A wire network of seven cells at flux 1/4 per square

· 1 · ·
2 3 4 5
· 6 7 ·

Equal digits mark the unit squares of one cell, and thin wires follow the cells' outlines. With f = 1/4 flux quanta per square, bound the lowest eigenvalue λ of (−i d/ds − a)², where a is the vector potential along a wire and junctions are Kirchhoff. In a superconductor, λ sets the Little–Parks shift of Tc.

Bounds are rounded outwards (lower ones down, upper ones up). Percentages come from the printed bounds.

From the picture's lower left corner, the junctions are at A(1, 2), B(2, 2), C(3, 2), D(1, 1), E(2, 1), F(3, 1), G(2, 0). A ring of length P whose flux is δ from an integer costs at least (2πδ/P)². Share out each wire's kinetic energy among rings:

cells enclosed | wires | P | flux | level | share | share×level ≥
1 | AB AB′ | 4 | 1/4 | π²/64 | 9/10 | 0.138
2 | AD AD′ | 4 | 1/4 | π²/64 | 9/10 | 0.138
5 | CF CF′ | 4 | 1/4 | π²/64 | 2/5 | 0.061
6 | DE DG EG | 4 | 1/4 | π²/64 | 2/5 | 0.061
1, 3 | AB′ AD BE DE | 6 | 1/2 | π²/36 | 1/10 | 0.027
2, 3 | AB AD′ BE DE | 6 | 1/2 | π²/36 | 1/10 | 0.027
4, 5 | BC BE CF′ EF | 6 | 1/2 | π²/36 | 2/5 | 0.109
4, 7 | BC BE CF EG FG | 6 | 1/2 | π²/36 | 2/5 | 0.109
6, 7 | DE DG EF FG | 6 | 1/2 | π²/36 | 2/5 | 0.109

No wire's shares may exceed 1 in all, and each wire collects share×level from every ring through it. The phase θ is for later.

wire | cells beside it | ℓ | θ = 2πf∫x dy | share used | cost per probability
AB | 1, 3 | 1 | 0 | 1 | 0.138 + 0.027 = 0.165
AB′ | 1 | 3 | −π/2 | 1 | 0.138 + 0.027 = 0.165
AD | 2, 3 | 1 | −π/2 | 1 | 0.138 + 0.027 = 0.165
AD′ | 2 | 3 | 0 | 1 | 0.138 + 0.027 = 0.165
BC | 4 | 1 | 0 | 4/5 | 0.109 + 0.109 = 0.218
BE | 3, 4 | 1 | −π | 1 | 0.027 + 0.027 + 0.109 + 0.109 = 0.272
CF | 4, 5 | 1 | −3π/2 | 4/5 | 0.061 + 0.109 = 0.170
CF′ | 5 | 3 | −2π | 4/5 | 0.061 + 0.109 = 0.170
DE | 3, 6 | 1 | 0 | 1 | 0.061 + 0.027 + 0.027 + 0.109 = 0.224
DG | 6 | 2 | −π/2 | 4/5 | 0.061 + 0.109 = 0.170
EF | 4, 7 | 1 | 0 | 4/5 | 0.109 + 0.109 = 0.218
EG | 6, 7 | 1 | −π | 4/5 | 0.061 + 0.109 = 0.170
FG | 7 | 2 | −3π/2 | 4/5 | 0.109 + 0.109 = 0.218

The cheapest wire bounds the whole, so λ ≥ 0.165, set by AB, AB′, AD and AD′. From above, London's trial state has constant modulus. If its phase winds (0, 0, 1, 0, 0, 0, 0) times around the cells, its loop currents 2πj obey Kirchhoff's equations, with lengths as resistances and winding − flux as the source:

4j₁ − j₃ = −1/4
4j₂ − j₃ = −1/4
−j₁ − j₂ + 4j₃ − j₄ − j₆ = 1 − 1/4
−j₃ + 4j₄ − j₅ − j₇ = −1/4
−j₄ + 4j₅ = −1/4
−j₃ + 4j₆ − j₇ = −1/4
−j₄ − j₆ + 4j₇ = −1/4

Thus j ≈ (−0.02634, −0.02634, 0.14465, −0.06934, −0.07984, −0.04938, −0.09218), and Σj×(right side) ≈ 0.19434. Times 4π², over the total length 21, this gives λ ≤ 0.3654. The windings (0, 0, 0, 1, 0, 0, 0) give the next-lowest value, 0.4118.

Solving on each wire gives an exact count. The levels below k² number Σ⌊kℓ/π⌋ plus the negative pivots of the Hermitian matrix with diagonal Σ cot kℓ and off-diagonals −Σexp(iθ)/sin kℓ.

Here every kℓ is below π, so only the pivots count.

k | pivots, A to G | count
0.5322 | 3.34, 3.61, 2.29, 1.60, 4.25, 1.09, 0.0052 | 0
0.5323 | 3.34, 3.61, 2.29, 1.59, 4.25, 1.09, −0.00033 | 1

The count gives 0.28323 ≤ λ ≤ 0.28335. The rings reach 58% of that upper bound, and London's exceeds it by 29%.

The three methods at this and other fields:

flux f | rings' bound, best shares | λ | London's bound | windings
1/12 | 0.0355 | 0.0516 to 0.0517 | 0.0521 | (0, 0, 0, 0, 0, 0, 0)
1/6 | 0.111 | 0.201 to 0.202 | 0.209 | (0, 0, 0, 0, 0, 0, 0)
1/4 | 0.170 | 0.28323 to 0.28335 | 0.366 | (0, 0, 1, 0, 0, 0, 0)
1/3 | 0.159 | 0.386 to 0.387 | 0.480 | (0, 0, 1, 0, 0, 0, 0)
5/12 | 0.248 | 0.457 to 0.458 | 0.547 | (0, 0, 1, 0, 0, 0, 1)
1/2 | 0.357 | 0.527 to 0.528 | 0.585 | (0, 0, 1, 0, 1, 0, 1)